Raising a lower bound with batches of operators: the valence electrons of germylene with its Ge–H2 and Ge–H3 bonds stretched to 2.15 Å

Germylene (GeH₂, SMILES [GeH2]), with its Ge–H2 and Ge–H3 bonds stretched from 1.61 to 2.15 Å. We keep 6 electrons in 7 localized RHF/def2-SVP orbitals, and freeze the other 28. Filled in the mean field: 1 = s(Ge), 2 = σ(Ge–H2), 3 = σ(Ge–H3). Empty: 4 = p(Ge), 5 = σ*(Ge–H2), 6 = σ*(Ge–H3), 7 = outer d(Ge). Outer orbitals lie beyond the valence shells.

Let a_p and b_p remove an up and a down electron from orbital p, and E_pq = a_p†a_q + b_p†b_q. Then H = Σ h_pq E_pq + ½ Σ (pq|rs) (E_pq E_rs − δ_qr E_ps) is defined by these rounded integrals, with h_pq = h_qp and (pq|rs) = (qp|rs) = (rs|pq). Any others are set to zero. That can drop small repulsion integrals, apart from their mean field, which we add to h. With that and the rounding, this H is only a model of the active space. Energies are in millihartree.
h11 = −1974, h22 = −1780, h33 = −1780, h44 = −1668, h55 = −1568, h66 = −1568, h77 = −1233, h12 = −115, h13 = −115, h15 = −83, h16 = −83, h17 = 9, h23 = −29, h25 = −94, h26 = −25, h27 = −17, h35 = −25, h36 = −94, h37 = −17, h56 = −16, h57 = −8, h67 = −8
(11|11) = 434, (11|22) = 259, (11|33) = 259, (11|44) = 364, (11|55) = 309, (11|66) = 309, (11|77) = 364, (22|22) = 449, (22|33) = 221, (22|44) = 259, (22|55) = 397, (22|66) = 237, (22|77) = 294, (33|33) = 449, (33|44) = 259, (33|55) = 237, (33|66) = 397, (33|77) = 294, (44|44) = 362, (44|55) = 288, (44|66) = 288, (44|77) = 314, (55|55) = 391, (55|66) = 260, (55|77) = 314, (66|66) = 391, (66|77) = 314, (77|77) = 363
(12|12) = 19, (13|13) = 19, (14|14) = 75, (15|15) = 47, (16|16) = 47, (17|17) = 38, (24|24) = 10, (25|25) = 119, (27|27) = 31, (34|34) = 10, (36|36) = 119, (37|37) = 31, (45|45) = 16, (46|46) = 16, (47|47) = 8, (56|56) = 12, (57|57) = 31, (67|67) = 31
(11|15) = −14, (11|16) = −14, (11|17) = 28, (11|25) = 71, (11|27) = −21, (11|36) = 71, (11|37) = −21, (11|56) = −10, (11|57) = −26, (11|67) = −26, (22|12) = 30, (22|15) = 48, (22|17) = −9, (22|25) = −86, (22|27) = −10, (22|35) = 12, (22|36) = 34, (22|37) = 29, (22|56) = 11, (22|67) = 31, (33|13) = 30, (33|16) = 48, (33|17) = −9, (33|25) = 34, (33|26) = 12, (33|27) = 29, (33|36) = −86, (33|37) = −10, (33|56) = 11, (33|57) = 31, (44|12) = 9, (44|13) = 9, (44|15) = 10, (44|16) = 10, (44|25) = 54, (44|36) = 54, (55|12) = 17, (55|15) = 28, (55|25) = −50, (55|27) = −12, (55|35) = 8, (55|36) = 44, (55|37) = 12, (55|67) = 13, (66|13) = 17, (66|16) = 28, (66|25) = 44, (66|26) = 8, (66|27) = 12, (66|36) = −50, (66|37) = −12, (66|57) = 13, (77|17) = 11, (77|25) = 44, (77|36) = 44, (77|57) = −8, (77|67) = −8
(12|15) = 29, (12|17) = −11, (12|37) = 15, (12|67) = 19, (13|16) = 29, (13|17) = −11, (13|27) = 15, (13|57) = 19, (14|24) = 8, (14|34) = 8, (14|45) = 11, (14|46) = 11, (15|16) = −8, (15|17) = −16, (15|25) = −8, (15|37) = 24, (15|67) = 30, (16|17) = −16, (16|27) = 24, (16|36) = −8, (16|57) = 30, (17|26) = 8, (17|35) = 8, (17|56) = 10, (17|57) = −10, (17|67) = −10, (24|45) = 12, (25|36) = 16, (25|37) = −9, (25|57) = −9, (25|67) = −8, (26|27) = 9, (26|56) = 8, (27|36) = −9, (27|56) = 8, (27|57) = 22, (34|46) = 12, (35|37) = 9, (35|56) = 8, (36|57) = −8, (36|67) = −9, (37|56) = 8, (37|67) = 22

E₀ is the lowest energy of this finite-basis H for 6 electrons with total spin 0. ⟨H⟩ is linear in the moments γ_pq = ⟨E_pq⟩ and Γ(pq|rs) = ⟨E_pq E_rs⟩ − δ_qr γ_ps, the spin-free one- and two-electron reduced density matrices (RDMs). As H is real, we can take the state to be real, with γ_pq = γ_qp and Γ(pq|rs) = Γ(rs|pq) = Γ(qp|sr). Minimizing ⟨H⟩ over all values of the moments that meet a chosen set of necessary conditions is a semidefinite program, and gives a lower bound (the variational 2-RDM method, or bootstrap).

Our operators are the excitations E_pq, the triplet excitations M_pq = √6 b_p†a_q, the singlet pairs S_pq = b_q a_p + b_p a_q, the triplet pairs T_pq = √6 a_q a_p, the hole pairs S† and T†, and c_p = √2 a_p and c†. The square roots only clear fractions. Averaging a state over all directions of its spin leaves γ and Γ unchanged, so we always do so, for trial states too. Then γ and Γ determine the averages of our operators' products.

The N-representability conditions that we impose are:
- Sum rules, two for the number of electrons and one for the total spin: Σ γ_pp = 6, Σ_r Γ(pq|rr) = 5γ_pq and Σ_r Γ(pr|rq) = −γ_pq.
- Box bounds: 0 ≤ γ_pp ≤ 2, 0 ≤ Γ(pp|qq) ≤ 4, and any other γ is within ±1 and Γ within ±2.
- ⟨A†A⟩ ≥ 0 for each single operator A above.
- The square O†O has ⟨O†O⟩ ≥ 0 for every real combination O of the operators in a chosen basis, so that their moment matrix ⟨A†B⟩ is positive semidefinite. It has a block for each type of operator, and the constant 1 counts as type E. Complete blocks give the P (S, T), Q (S†, T†) and G (E, M) conditions.

This H is small enough to diagonalize, so we do that first. To make a trial state, we take the main kets of the exact lowest state, and optimize and round their amplitudes. This trial state, which we don't normalize, gives an upper bound. In its kets, pq creates the singlet pair a_p†b_q† + a_q†b_p†, and pp creates a_p†b_p†.
ψ = 200|11 22 33⟩ − 41|11 22 66⟩ − 41|11 33 55⟩ − 25|22 33 44⟩ + 8|11 55 66⟩ − 8|12 33 55⟩ − 8|13 22 66⟩ − 8|22 33 55⟩ − 8|22 33 66⟩ + 5|22 44 66⟩ + 5|33 44 55⟩ + 4|15 22 33⟩ + 4|16 22 33⟩ − 4|22 33 77⟩ + 3|11 22 36⟩ − 3|11 22 77⟩ + 3|11 25 33⟩ − 3|11 25 36⟩ − 3|11 33 77⟩ − 3|15 22 37⟩ − 3|16 27 33⟩ + 3|22 33 57⟩ + 3|22 33 67⟩ + 2|12 33 67⟩ + 2|13 22 57⟩ + |11 25 37⟩ + |11 27 36⟩ + |12 55 66⟩ + |13 55 66⟩ + |15 22 67⟩ + |16 33 57⟩
Its energy is U ≈ −6925.749, and its correlation energy, counted from its first ket, is 70. The orbitals hold 1.95, 1.91, 1.91, 0.03, 0.09, 0.09 and 0.01 electrons, each rounded separately. By the gap we mean U minus the lower bound, and by a gain or loss a rise or fall of the lower bound. We also solve with complete blocks beforehand, and use that bound and E₀ to judge our progress and decide when to stop.

We start from the 151 operators that come nearest to annihilating ψ, and add 7 by a quick search that, after each solve, takes the candidate with the highest estimated gain per operator. That gives this basis:
Block E: all but the constant, E11, E22, E33, E41, E42, E43, E53, E61, E62, E63, E71 and E73
Block M: all but M41, M42, M43, M51, M52, M53, M61, M62, M63, M71, M72 and M73
Block S: all but S22 and S23
Block S†: all but S44†, S45†, S46†, S47†, S55†, S56†, S57†, S66†, S67† and S77†
Block T: all but T12, T13 and T23
Block T†: all but T45†, T46†, T47†, T56†, T57† and T67†
Block c: c4, c5, c6, c7
Block c†: c1†, c2†, c3†
The bound is then −7150.3.

For a large molecule, one solve for each operator is too slow, so here we add batches of up to 6. A candidate is an operator or small group that would give its block a negative eigenvalue at the minimizer, and its square is that of the lowest eigenvector. In each round we shortlist up to 80 candidates, by cheap estimates that use ψ. Choices are made before rounding, and ties or very near ties are broken arbitrarily. Gains, losses and computed bounds follow from the rounded gaps, so a very small gain or loss shows as zero. Moments, matrix entries, weights and other diagnostics are each rounded from unrounded values, so they can disagree in the last digits, or show as zero when small. Numbers are computed in floating point unless they are called proved. Proved bounds are rounded outwards, and the windows between them come from the printed numbers, as do percentages. By the minimizer we mean the optimal moments, taken near their analytic centre if they aren't unique.

If a square averages to −v at the minimizer, forcing it up to zero should raise the bound by about kv²/2, where k is its stiffness. A new operator often gains more than that, since it allows other squares too. One extra solve gives the stiffness of every square: 1/k = gᵀ(∇²Φ)⁻¹g, where g is the gradient of that average with respect to the independent moments, and Φ = −μ Σ log det is the interior-point solver's barrier, summed over the blocks and scalar inequalities, at the central path's point with μ = gap/200.

Candidates can overlap, if they push the minimizer the same way. With C_ij = g_iᵀ(∇²Φ)⁻¹g_j, the overlap of two is C_ij/√(C_ii C_jj), and a batch's joint estimate is the maximum of w·v − wᵀCw/2 over weights w ≥ 0. We fill batches in several ways: by violation per operator, by estimate per operator, by whatever adds most to the joint estimate per operator, and by estimate within each of the two most promising blocks, if that gives a full batch that is new. To offset the factors √6, we divide the violations in blocks M, T and T† by 3 before comparing them. We then solve again for each batch and keep the best. The gains of single candidates and pairs are shown only for comparison, and the pairs are mostly those with the lowest and highest overlaps.

The dual solution is a certificate: it writes ⟨H⟩ as the bound plus nonnegative terms, such as weighted squares. A term's slack is its value in ψ, so the slacks add up to the gap and show where the bound, or ψ, falls short. In a tight certificate, an operator's square can therefore have a large weight only if the operator nearly annihilates ψ. A certificate's split into squares isn't unique, so squares that we quote in different places can come from different splits.

Round 1. The gap is 224.6.
Terms with most slack, taking at most one from each block: the square of S66 + 0.73 S11 + 0.72 S44 + 0.67 S33 + … with weight 24 has 52; the square of E25 + 0.77 E52 + 0.33 E36 − 0.29 E67 + … with weight 73 has 48; 10(2 + Γ(24|24)) has 20.
The off-diagonal moments that lower the minimizer's energy most, relative to ψ, are Γ(11|36) = −0.85 (0.04 in ψ; coefficient 142 in ⟨H⟩, counting every term with this moment), Γ(11|25) = −0.76 (0.04 in ψ; coefficient 142 in ⟨H⟩), Γ(25|25) = −0.96 (−0.39 in ψ; coefficient 119 in ⟨H⟩) and Γ(22|36) = −0.70 (0.04 in ψ; coefficient 68 in ⟨H⟩).
The candidates in any of the batches:
add | lowest eigenvector of the enlarged matrix | eigenvalue −v | eigenvector's square in ψ | k | kv²/2 | gain
E11 | 0.5 E25 + 0.5 E52 + 0.4 E36 + 0.4 E11 + … | −0.64 | 0.94 | 68 | 14 | 18.6
E33 | 0.5 E25 + 0.5 E33 + 0.4 E52 − 0.3 E55 + … | −0.70 | 1.0 | 46 | 11 | 15.5
E41 | 0.8 E14 + 0.4 E41 + 0.3 E24 + 0.2 E54 + … | −0.31 | 0.23 | 170 | 8.2 | 6.4
E42 | 0.7 E24 + 0.6 E42 + 0.2 E45 + 0.1 E14 + … | −1.4 | 0.79 | 54 | 53 | 18.5
E63 | 0.4 E36 − 0.4 E27 + 0.4 E63 + 0.3 E25 + … | −0.21 | 0.23 | 110 | 2.4 | 6.9
M42 | 0.8 M24 − 0.6 M42 − 0.07 M54 + 0.06 M14 + … | −4.8 | 2.4 | 7.7 | 89 | 17.7
S22 | 0.7 S22 + 0.6 S44 + 0.3 S55 + 0.2 S11 + … | −3.7 | 1.4 | 23 | 157 | 66.2
S44† | 0.7 S22† + 0.6 S44† + 0.3 S11† + 0.08 S12† + … | −3.2 | 1.4 | 24 | 123 | 36.5
S46† | S14† + 0.1 S24† + 0.1 S46† + 0.04 S34† | −0.015 | 0.037 | 870 | 0.1 | 0.5
S55† | 0.7 S22† + 0.5 S55† − 0.3 S25† + 0.2 S11† + … | −1.4 | 0.61 | 39 | 38 | 48.4
S56† | 0.6 S11† − 0.4 S56† − 0.3 S23† − 0.3 S12† + … | −0.19 | 0.31 | 6.7 | 0.1 | 2.3
S66† | 0.6 S33† − 0.6 S36† + 0.4 S66† + 0.2 S11† + … | −0.65 | 0.30 | 44 | 9.3 | 30.3
S67† | 0.8 S22† + 0.4 S67† − 0.3 S25† − 0.2 S23† + … | −0.30 | 0.41 | 16 | 0.7 | 3.4
Some pairs of them:
one | other | overlap | gain from both
E11 | S46† | −0.01 | 18.6
E41 | S55† | −0.16 | 59.7
M42 | S22 | 0.77 | 66.2
M42 | S44† | 0.82 | 36.5
The batches:
filled by | candidates | sum of estimates | joint estimate | gain
most violated | S22; S44†; M42; S55†; E42; E33 | 471 | 185 | 114.2
highest estimates | S22; S44†; M42; E42; S55†; E11 | 474 | 185 | 118.2
best joint estimate | S22; E41; S66†; S55†; S44†; E63 | 337.9 | 230 | 160.6
block S† only | S44†; S55†; S66†; S67†; S56†; S46† | 171.2 | 192 | 132.2
We keep E41, E63, S22, S44†, S55† and S66†. To see why E14 and E41 go together, note that E14|22 33 44⟩ = E41|11 22 33⟩. These kets have amplitudes −25 and 200 in ψ, so they cancel in E14 + 0.12 E41. Its square averages to 0.00030 in ψ, against 0.030 for E14 alone. The new certificate has E41 in the square of E14 + 0.54 E47 + 0.42 E64 + 0.35 E24 + 0.26 E41 + …, with weight 16, and its cross terms with E41 supply 2.9 of the coefficient 16 of Γ(14|24) in ⟨H⟩.

Round 2. The gap is 64.0.
Slack in each block or other part of the certificate, leaving out any that rounds to zero: E 22, M 10, S 17, S† 11, T 3, T† 1.
Terms with most slack: the square of E16 + 0.5 E27 − 0.41 E36 + 0.35 E31 + … with weight 53 has 10; the square of S77 − 0.76 S67 + 0.46 S17 + 0.44 S66 + … with weight 38 has 8; the square of S11† + 0.32 S25† + 0.27 S36† + 0.27 S44† + … with weight 55 has 7.
The candidates in any of the batches:
add | eigenvector | −v | in ψ | k | kv²/2 | gain
E11 | 0.5 E16 + 0.3 E15 + 0.3 E65 − 0.1 E11 + … | −0.030 | 0.089 | 380 | 0.2 | 0.9
E11, E22 | 0.5 E22 − 0.4 E11 + 0.3 E37 + 0.3 E15 + … | −0.34 | 0.070 | 150 | 8.7 | 18.5
E22, E33 | 0.4 E22 − 0.4 E33 − 0.4 E16 − 0.3 E66 + … | −0.33 | 0.066 | 170 | 9.3 | 19.5
E33 | 0.5 E27 − 0.3 E15 + 0.3 E37 + 0.2 E33 + … | −0.065 | 0.14 | 330 | 0.7 | 1.9
E61 | 0.8 E27 + 0.3 E16 + 0.3 E61 − 0.2 E15 + … | −0.12 | 0.10 | 460 | 3.3 | 6.4
E71 | 0.6 E26 − 0.5 E17 + 0.4 E16 − 0.2 E71 + … | −0.047 | 0.088 | 370 | 0.4 | 1.3
E73 | 0.6 E15 + 0.5 E37 − 0.2 E25 + 0.2 E73 + … | −0.041 | 0.057 | 1400 | 1.2 | 2.5
S23 | 0.6 S56 − 0.4 S57 + 0.3 S27 + 0.3 S23 + … | −0.095 | 0.15 | 1.5 | <0.1 | 1.1
S45† | S14† + 0.2 S24† + 0.1 S34† + 0.06 S45† | −0.0046 | 0.013 | 3000 | <0.1 | 0.1
S46† | S14† + 0.2 S34† + 0.1 S24† + 0.08 S46† | −0.011 | 0.018 | 2100 | 0.1 | 0.3
S56† | 0.8 S23† − 0.4 S11† + 0.2 S56† + 0.2 S37† + … | −0.11 | 0.12 | 1.1 | <0.1 | 0.6
S57† | 0.4 S33† − 0.4 S23† + 0.4 S13† + 0.2 S57† + … | −0.046 | 0.063 | 430 | 0.5 | 1.3
S67† | 0.6 S11† − 0.4 S22† − 0.4 S12† − 0.1 S67† + … | −0.032 | 0.068 | 210 | 0.1 | 1.0
S77† | 0.7 S11† + 0.5 S33† + 0.3 S22† + 0.1 S77† + … | −0.049 | 0.087 | 880 | 1.1 | 2.7
Some pairs of them:
one | other | overlap | gain from both
E22, E33 | E73 | −0.16 | 21.9
S23 | S56† | 0.99 | 1.6
S45† | S46† | 0.41 | 0.4
S46† | S56† | 0.00 | 0.8
The batches:
filled by | candidates | sum of estimates | joint estimate | gain
most violated | E11, E22; E61; S56†; S23; E33 | 12.7 | 12 | 38.4
highest estimates | E22, E33; E61; E73; S77†; S57† | 15.4 | 17 | 30.0
best joint estimate | E22, E33; E61; S77†; E73; S57† | 15.4 | 17 | 30.0
block E only | E22, E33; E61; E73; E71; E11 | 14.4 | 15 | 40.4
block S† only | S77†; S57†; S46†; S67†; S45†; S56† | 1.8 | 1.8 | 6.9
We keep E11, E22, E33, E61, E71 and E73. Note that E22|11 22 33⟩ = E11|11 22 33⟩. So this ket of ψ is annihilated by E22 − E11. Its square averages to 0.24 in ψ, against 3.8 for E22 alone. The new certificate has E11 in the square of E11 + 0.84 E25 + 0.84 E36 − 0.51 E22 + …, with weight 42.

Round 3. The gap is 23.62.
The candidates in any of the batches:
add | eigenvector | −v | in ψ | k | kv²/2 | gain
M51 | 0.6 M11 − 0.5 M55 + 0.3 M21 + 0.07 M51 + … | −0.017 | 0.032 | 420 | 0.06 | 0.26
M52 | 0.7 M25 − 0.4 M44 + 0.3 M33 − 0.2 M52 + … | −0.053 | 0.017 | 5.1 | 0.01 | 0.78
M53 | 0.7 M17 + 0.3 M66 − 0.2 M35 − 0.05 M53 + … | −0.010 | 0.033 | 150 | 0.01 | 0.08
M61 | 0.6 M11 − 0.5 M66 + 0.3 M31 + 0.07 M61 + … | −0.017 | 0.032 | 420 | 0.06 | 0.26
M62 | 0.7 M17 + 0.3 M55 − 0.2 M26 − 0.05 M62 + … | −0.010 | 0.033 | 150 | 0.01 | 0.08
M63 | 0.7 M36 − 0.4 M44 + 0.3 M22 − 0.2 M63 + … | −0.053 | 0.017 | 5.1 | 0.01 | 0.78
M71 | 0.8 M17 + 0.2 M12 + 0.2 M13 − 0.05 M71 + … | −0.010 | 0.040 | 370 | 0.02 | 0.08
S56† | 0.9 S11† − 0.2 S23† + 0.2 S12† − 0.1 S56† + … | −0.016 | 0.028 | 29 | <0.01 | 0.36
S57† | 0.6 S33† − 0.5 S11† − 0.3 S25† + 0.09 S57† + … | −0.011 | 0.019 | 1700 | 0.10 | 0.34
S67† | 0.6 S22† − 0.5 S11† − 0.3 S36† + 0.09 S67† + … | −0.011 | 0.019 | 1700 | 0.10 | 0.34
S77† | 0.8 S11† + 0.3 S22† + 0.3 S33† + 0.08 S77† + … | −0.027 | 0.029 | 2000 | 0.73 | 1.76
Some pairs of them:
one | other | overlap | gain from both
M52 | M63 | 0.98 | 1.69
M62 | M63 | −0.86 | 0.91
M63 | S56† | 0.96 | 1.16
The batches:
filled by | candidates | sum of estimates | joint estimate | gain
most violated | S77†; M52; M63; S56†; S57†; S67† | 0.95 | 1.0 | 4.48
highest estimates | S77†; S57†; S67†; M51; M61; M71 | 1.07 | 1.1 | 3.32
best joint estimate | S77†; S57†; S67†; M51; M61; M53 | 1.06 | 1.1 | 3.47
block M only | M51; M61; M71; M53; M62; M52 | 0.17 | 0.22 | 2.74
We keep M52, M63, S56†, S57†, S67† and S77†. Note that M25|11 33 55⟩ = −M52|11 22 33⟩. These kets have amplitudes −41 and 200 in ψ, so they cancel in M25 − 0.2 M52. Its square averages to 0.011 in ψ, against 0.25 for M25 alone. The new certificate has M52 in the square of M55 + 0.81 M25 + 0.79 M77 − 0.2 M52 + …, with weight 19, and its cross terms with M52 supply 18 of the coefficient 119 of Γ(25|25) in ⟨H⟩.

With 18 operators added, the bound is −6944.89 and the gap is 19.14. We stop here, because little is left to gain in this way.

To judge what completing one block would gain, we can add up kv²/2 over the negative eigenvectors that it would have at the last minimizer:
block | lowest eigenvalue | Σ kv²/2 | gain
E | −0.0062 | 0.07 | 0.33
M | −0.033 | 0.77 | 1.63
S | −0.0016 | <0.01 | 0.04
S† | 0 | 0 | 0.00
T | −0.0031 | 0.01 | 0.06
T† | 0.024 | 0 | 0.00
Completing every block, which gives all of P, Q and G, would leave a gap of 17.15. Adding the T1 and T2 conditions as well, ⟨O†O + OO†⟩ ≥ 0 for every cubic O, would leave 2.585.

Call an orbital full if it holds over 1.5 electrons in ψ, empty if under 0.5, and otherwise half-full. This is what the bound loses when a whole class of operators is taken out of the basis, leaving aside the constant and any linear operators:
block | takes electrons from | puts them into | operators | loss
E | full | full | 9 | 48.4
E | empty | full | 12 | 244.6
E | full | empty | 8 | 205.2
E | empty | empty | 16 | 19.7
M | full | full | 9 | 4.85
M | empty | full | 12 | 3.54
M | empty | empty | 16 | 3.88
M | full | empty | 2 | 1.44
S | full, full | – | 5 | 11.2
S | empty, full | – | 12 | 4.28
S | empty, empty | – | 10 | 13.0
S† | – | full, full | 6 | 10.9
S† | – | empty, full | 12 | 3.96
S† | – | empty, empty | 7 | 10.71
T | empty, full | – | 12 | 1.18
T | empty, empty | – | 6 | 0.21
T† | – | full, full | 3 | 0.00
T† | – | empty, full | 12 | 0.00

The sum-of-squares certificate for the conditions that we chose, rounded to rational numbers and verified in exact arithmetic, proves E₀ ≥ −6944.89. These are some of its main squares:
weight | operator | slack
104 | E36 − 0.47 E33 − 0.37 E66 + 0.33 E11 + … | 1.1
102 | E25 − 0.49 E22 − 0.4 E55 + 0.29 E11 + … | 1.0
90 | S11† + 0.21 S12† + 0.21 S13† + 0.19 S25† + … | 1.7
27 | M77 + 0.71 M66 + 0.7 M55 + 0.5 M36 + … | 0.3
26 | S55 + 0.22 S22 − 0.18 S17 − 0.15 S37 + … | 0.2
26 | S66 + 0.22 S33 − 0.18 S17 − 0.14 S27 + … | 0.2
The sum E33 + E66 counts the electrons in σ(Ge–H3) and σ*(Ge–H3) together, and that number fluctuates much less than its parts: its variance is 0.014 in ψ, against 0.16 for E33 alone.

With the trial state, we have proved −6944.89 ≤ E₀ ≤ −6925.74, a window of 19.15, or 27% of ψ's correlation energy. Our earlier diagonalization gave E₀ ≈ −6927.95, so the lower bound is off by 16.94 and the upper by 2.21.